A one-dimensional cluster ABC with contact forces

The real line holds one particle A of mass 4, one particle B of mass 1 and one particle C of mass 1. H = Σpᵢ²/2mᵢ + Σgᵢⱼδ(xᵢ − xⱼ) over three pairs (ħ = 1), where g(AB) = −1, g(AC) = −2 and g(BC) = −2. Is ABC stable, and where is the bottom E of its spectrum?

Decimal bounds, including those on the margin of stability, are rounded outwards (lower ones down, upper ones up). Percentages come from the printed bounds.

A pair of reduced mass μ has the cusp exp(−κ|x|), with κ = −μg: κ(AB) = 1 × 4/5 = 4/5, κ(AC) = 2 × 4/5 = 8/5 and κ(BC) = 2 × 1/2 = 1. So AB is bound at −½ × 4/5 × 1 = −2/5, AC is bound at −½ × 8/5 × 2 = −8/5 and BC is bound at −½ × 1 × 2 = −1.

Hall–Post: the internal kinetic energy is the sum of the pairs' relative ones with weights (mᵢ + mⱼ)/6, and each weight divides that pair's energy. That gives E ≥ −(2/5)/(5/6) − (8/5)/(5/6) − 1/(1/3) = −27/5 = −5.4000.

Barta: E is at least the least Hψ/ψ of any positive ψ. The product ψ of the three cusps cancels every δ, and decays in each gap at the rate a = Σκ of the pairs spanning it. With vᵢ = −∂ᵢ ln ψ/mᵢ, the three orderings up to reflection have
ordering | a | v | Hψ/ψ = −Σ½mv² | probability
ABC | 12/5, 13/5 | −3/5, −1/5, 13/5 | −18/25 − 1/50 − 169/50 = −103/25 | 9/34
ACB | 12/5, 9/5 | −3/5, 3/5, 9/5 | −18/25 − 9/50 − 81/50 = −63/25 | 13/34
BAC | 9/5, 13/5 | −9/5, −1/5, 13/5 | −81/50 − 2/25 − 169/50 = −127/25 | 6/17
The least value, in BAC, proves E ≥ −127/25 = −5.0800. The probabilities go as 1/Πa, and averaging gives E ≤ −327/85 ≤ −3.8470.

The v need not be a gradient. Squaring ∂ᵢ + mᵢvᵢ proves E ≥ −max Σ½mv² whenever the separation speeds of two neighbours, before and after their exchange, add up to at least −2g: 2 for AB, 4 for AC and 4 for BC. The optimum rounds to this, with v reversed and negated in mirror images.
ordering | v | Σ½mv²
ABC | −0.62, −0.07, 2.52 | 3.94645
ACB | −0.76, 0.81, 2.22 | 3.94745
BAC | −1.61, −0.16, 2.27 | 3.9237
In BAC, for instance, BA has 1.45 + 0.55 = 2 with ABC and AC has 2.43 + 1.57 = 4 with BCA. Hence E ≥ −3.94745.

For an upper bound, let the rate in a gap depend freely on the two groups that it separates: a = 2.6 for A–BC, 1.9 for B–AC and 2.5 for C–AB.
ordering | probability, rounded to sum to 1 | v | Σ½mv² | contacts Σga
ABC | 0.2714 | −0.65, 0.1, 2.5 | 3.975 | −2.6 − 5 = −7.6
ACB | 0.3572 | −0.65, 0.7, 1.9 | 2.895 | −5.2 − 3.8 = −9
BAC | 0.3714 | −1.9, −0.15, 2.5 | 4.975 | −1.9 − 5 = −6.9
The unrounded entries give E ≤ −3.8792, and sums of 3, 8 and 24 such functions give −3.8885, −3.9004 and −3.9019 (0.62 s).

Against E ≤ −3.9019, relative gaps are 38% for Hall–Post, 30% for Barta and 0.91% for the unrounded v, whose bound is −3.9373 (9 ms). Uncertified, the optimum's multipliers (and the trial state) give probability 0.415 (0.393) to BAC, 0.311 (0.339) to ACB and 0.274 (0.268) to ABC, while ⟨δ⟩ is 1.34 (1.38) for AB, 1.88 (1.86) for AC and 1.38 (1.35) for BC.

Thresholds are −8/5 for B + AC, −1 for A + BC and −2/5 for C + AB. So ABC is stable, by at least 2.3019 and at most 2.3373, against B + AC.